⁷¹Br in the p3/2–f5/2–p1/2 shell model with a quadrupole force, spin 9/2

⁷¹Br is modelled as seven protons and eight neutrons outside an inert ⁵⁶Ni core, in the finite basis of the orbits 1p3/2, 0f5/2 and 1p1/2 at ε = 0, 0.8 and 1.1 MeV. They interact only through the force −0.1 MeV·(r₁r₂/b²)² P₂(cos θ₁₂) between distinct nucleons, for oscillator orbitals of length b. Bound E, the lowest of the 6,780 levels with spin I = 9/2.

Bounds are rounded outwards (lower ones down, upper ones up). Gaps come from the printed numbers, and each set of other percentages is rounded to sum to 100%, counting any unlisted rest.

Diagonal elements of the interaction V, in MeV:
p3/2–p3/2, J = 0…3: −0.41, −0.08, 0.24, −0.08
p3/2–f5/2, J = 1…4: −0.35, 0.10, 0.20, −0.15 (T = 0) and −0.30, −0.01, 0.31, −0.08 (T = 1)
p3/2–p1/2, J = 1, 2: −0.41, −0.08 (T = 0) and 0.41, 0.08 (T = 1)
f5/2–f5/2, J = 0…5: −0.46, −0.30, −0.05, 0.19, 0.23, −0.17
f5/2–p1/2, J = 2, 3: 0.06, −0.28 (T = 0) and −0.06, 0.28 (T = 1)
p1/2–p1/2, J = 0, 1: 0, 0
Between J = 0 pairs in p3/2, f5/2, p1/2, V ≈ [−0.41, −0.10, −0.57; −0.10, −0.46, −0.48; −0.57, −0.48, 0].

Average over all determinants of protons (p3/2)⁴ (f5/2)³, neutrons (p3/2)⁴ (f5/2)⁴. Pair counts times means of the unrounded V, isospin 0 then 1, are 10·(−0.0810) + 18·0.1350 for p3/2–p3/2, 14·(−0.0200) + 42·0.0200 for p3/2–f5/2 and 7·(−0.0661) + 14·0.0926 for f5/2–f5/2. With Σε = 5.6, this centroid, taken without regard to spin, is 8.61.

H is the sum over 105 pairs of V + (ε₁ + ε₂)/14, whose lowest eigenvalues, with their (J, T), are at least −0.976 (0, 1), −0.952 (1, 0), −0.777 (1, 0), −0.678 (2, 0) and −0.645 (2, 1). So E ≥ 105·(−0.976) ≥ −102.48. By Sasaki's bound one pair state holds at most (15 − 1)/2 = 7 pairs, so filling the multiplets gives E ≥ 21·(−0.976) + 21·(−0.952) + 21·(−0.777) + 35·(−0.678) + 7·(−0.645) ≥ −85.05.

Minimizing ⟨H⟩ over two-body density matrices that obey necessary conditions gives a lower bound. Coupled to good angular momentum, the matrix has 63 entries, with ⟨I²⟩ = 99/4 (which fixes the spin only on average) and ⟨T²⟩ ≥ 3/4. D, Q and G require ⟨O†O⟩ ≥ 0 for O = aa, a†a† and a†a, and T1 and T2 require ⟨O†O + OO†⟩ ≥ 0 for a†a†a† and a†a†a, in blocks labelled by the rank and isospin of O. Where a row's optimum clearly violates a block not yet imposed, one is named.
conditions | blocks, largest size | E ≥ | gap | violated eigenvalue | time
D | 10, 5 | −69.21 | 1793% | G(1, 0): −15 | 30 ms
DQ | 20, 5 | −16.33 | 507% | G(1, 0): −3.7 | 40 ms
DG | 22, 8 | −4.11 | 209% | Q(3, 0): −0.15 | 50 ms
DQG | 32, 8 | −0.72 | 127% | T1(1/2, 1/2): −0.23 | 70 ms
+T1 | 45, 22 | 1.17 | 81% | T2(1/2, 1/2): −0.10 | 0.1 s
+T2 | 60, 66 | 2.31 | 53% | – | 0.9 s
From above, diagonalization (20,007 states, 3 s) gives 4.50. So 2.31 ≤ E ≤ 4.50 MeV, with the lower bound from the +T2 row, whose own certificate isn't printed. Gaps to that upper bound are shares of 4.11 MeV, the trial state's gain below the centroid.

In the trial state, the DQG certificate's squares make up its gap of 5.22 MeV (Q 59%, G 41%, D under 1%). Of its 12 G blocks, these matter most. Listed, from unrounded values, are the lowest eigenvalue at the DQ optimum, the MeV lost if the block is dropped, its squares' value in the trial state, and the main transitions in its leading square (where that is well determined).
block | eigenvalue | loss | value | transitions
(1, 1) | −1.23 | 1.7 | 0.84 | 32% f5/2→p3/2, 26% f5/2→f5/2, 24% p1/2→p1/2
(1, 0) | −3.74 | 1.6 | 0.31 | 42% f5/2→p3/2, 38% p3/2→p3/2, 10% p3/2→f5/2
(0, 0) | 2.67 | 0.28 | 0.14 | –
(2, 0) | −2.80 | 0.24 | 0.28 | 43% p1/2→f5/2, 22% p1/2→p3/2, 12% f5/2→p1/2
(2, 1) | −0.61 | 0.082 | 0.18 | 67% p1/2→p3/2, 15% f5/2→p1/2, 13% f5/2→p3/2
(3, 1) | −0.47 | 0.075 | 0.31 | 68% p1/2→f5/2, 12% f5/2→f5/2, 12% f5/2→p1/2
(3, 0) | −2.01 | 0.0083 | 0.04 | 60% p1/2→f5/2, 12% f5/2→p1/2, 11% f5/2→f5/2

The orbits' occupations (uncertified), and the number of pairs in the fullest J = 0 isotriplet:
optimum | p3/2 | f5/2 | p1/2 | pairs
DQ | 5.54 | 7.89 | 1.58 | 23.43
DQG | 5.83 | 7.71 | 1.45 | 2.66
+T1 | 5.95 | 7.80 | 1.25 | 2.52
+T2 | 6.25 | 7.93 | 0.83 | 2.49
diagonalization | 6.29 | 7.03 | 1.67 | 2.29

With ⟨H⟩ ≤ 4.5 added, the last rung proves that the lowest state has, on average, 4.34 to 7.83 nucleons in p3/2, 5.54 to 9.77 in f5/2 and 0.09 to 3.26 in p1/2. So p3/2 holds at least 0.17 fewer than the 8 of simple filling.